Hydrogen in a hard sphere with a cubic field and an axial octupole

In atomic units and without spin, H = ½p² − 1/r + 0.1(x⁴ + y⁴ + z⁴ − 3x²y² − 3y²z² − 3z²x²) + 0.3(2z³ − 3x²z − 3y²z) in the continuum ball r < 2, with ψ = 0 at its wall. Enclose E, the lowest level with L_z ≡ 0 mod 4 and even parity in y. Levels are counted within that sector.

Bounds are rounded outwards (lower ones and floors down, upper ones up). Gaps come from the printed numbers.

Split off U = 0.1(x⁴ + y⁴ + z⁴ − 3x²y² − 3y²z² − 3z²x²) + 0.3(2z³ − 3x²z − 3y²z), which is at least −16/15 − 4.8 = −88/15 in the ball. The rest separates, and local energies bound its first levels:
level | orbital (m) | at least | with U = −88/15
1 | 1s | −0.126 | −5.993
2 | 2p (0) | 1.576 | −4.291
3 | 3d (0) | 3.327 | −2.540
4 | 2s | 3.327 | −2.540
5 | 4f (0) | 5.342 | −0.525
6 | 3p (0) | 6.269 | 0.402
7 | 5g (0) | 7.646 | 1.779
8 | 5g (4) | 7.646 | 1.779
9 | 4d (0) | 9.314 | 3.447

Try f = (2 − r)Y(0, 0), where Y(ℓ, m) are normalized spherical harmonics with Condon–Shortley signs, taken real and going as cos mφ.
  (x⁴ + y⁴ + z⁴ − 3x²y² − 3y²z² − 3z²x²)Y(0, 0) = r⁴[(√35/21)Y(4, 4) + (1/3)Y(4, 0)], and ⟨r⁴⟩ = 40/21.
  (2z³ − 3x²z − 3y²z)Y(0, 0) = r³[(2√7/7)Y(3, 0)], and ⟨r³⟩ = 10/7.
With ⟨½p²⟩ = 5/4 and ⟨1/r⟩ = 5/4, E ≤ 1.25 − 1.25 ≤ 0.000, and the variance is 0.8415. Temple's bound E ≥ ⟨H⟩ − variance/(ρ − ⟨H⟩) needs a floor ρ under level 2 but above ⟨H⟩, and −4.291 is too low.

To raise it, replace U by sU − (88/15)(1 − s), so that every level rises with s. A floor ρ for one level then stays valid at larger s. There, each negative root of (H − ρ)v = μ(H − ρ)²v in a basis gives a floor ρ + 1/μ for one of the levels below (Lehmann). With 184 polynomials, and each s chosen beforehand from their Ritz values:
s | floor used | new floors, from level 1 | seconds, given the matrices
0.25 | 3.447 for level 9 | −4.527, −2.833, −1.083, −1.051, 0.963, 1.858, 3.247, 3.277 | 0.02
0.45 | 3.247 for level 7 | −3.357, −1.678, 0.068, 0.139, 2.158, 3.010 | 0.01
0.55 | 3.010 for level 6 | −2.772, −1.104, 0.638, 0.733, 2.757 | 0.01
0.85 | 2.757 for level 5 | −1.021, 0.605, 2.331, 2.516 | 0.01
1 | 2.331 for level 3 | −0.148, 1.452 | 0.01
With ρ = 1.452 as the floor for level 2, the single function f gives about 0.0000 − 0.8415/1.452, so E ≥ −0.58. Four orthogonal functions, each normalized, do better:
function | row of H | row of H² | coefficient
(2 − r)Y(0, 0) | 0, 0.6614, 0.4466, 0 | 0.8415, 3.5969, 3.3184, 1.7632 | 100
(2 − r)(r − 1)Y(0, 0) | 0.6614, 3.5000, 0.5908, 0.2838 | 3.5969, 20.5990, 7.9475, 9.2659 | −15
r³(2 − r)Y(3, 0) | 0.4466, 0.5908, 6.2930, 3.0473 | 3.3184, 7.9475, 66.0853, 131.1255 | −6
r³(2 − r)(r − 3/2)Y(3, 0) | 0, 0.2838, 3.0473, 16.0733 | 1.7632, 9.2659, 131.1255, 519.8342 | 1
That mixture has ⟨H⟩ ≈ −1428.7363/10262 ≈ −0.1392, ⟨H²⟩ ≈ 1107.607/10262 ≈ 0.1079 and variance 0.0885, so −0.195 ≤ E ≤ −0.139.

Lehmann's lower bound is Temple's for the best mixture. Here it and Ritz's upper bound use polynomials in r, x, y and z that vanish at the wall, and Δ ≈ 1.60 is the distance to level 2.
degree | functions | Lehmann from 1.452 | Ritz | gap/Δ | seconds, given the matrices
1 | 1 | −0.58 | 0.01 | 0.37 | 0.004
2 | 3 | −0.25 | −0.12 | 0.081 | 0.003
3 | 6 | −0.197 | −0.124 | 0.046 | 0.003
4 | 10 | −0.175 | −0.143 | 0.020 | 0.003
5 | 16 | −0.1488 | −0.1467 | 0.0013 | 0.003
7 | 34 | −0.14738 | −0.14697 | 2.6e-4 | 0.004
9 | 61 | −0.1470193 | −0.1470121 | 4.5e-6 | 0.005
11 | 100 | −0.14701307 | −0.14701247 | 3.8e-7 | 0.009
The first floor, −4.291, is below E itself.

The best function has ⟨x⁴ + y⁴ + z⁴ − 3x²y² − 3y²z² − 3z²x²⟩ ≈ −0.0172 (f has 0) and ⟨2z³ − 3x²z − 3y²z⟩ ≈ −0.143 (f has 0), and its largest weights are 0.9960 on Y(0, 0), 0.0038 on Y(3, 0), 6.1e-5 on Y(4, 4), 4.5e-5 on Y(4, 0) and 3.1e-5 on Y(2, 0) (uncertified).

Scaling the applied fields:
factor | steps in s | level 2's floor before | after | lower | upper
0.1 | 1 | 0.989 | 1.574 | −0.12523 | −0.12522
0.3 | 1 | −0.184 | 1.477 | −0.12698 | −0.12697
0.7 | 3 | −2.531 | 1.513 | −0.13573 | −0.13572
1 | 5 | −4.291 | 1.452 | −0.14702 | −0.14701
1.3 | 6 | −6.051 | 1.010 | −0.16260 | −0.16259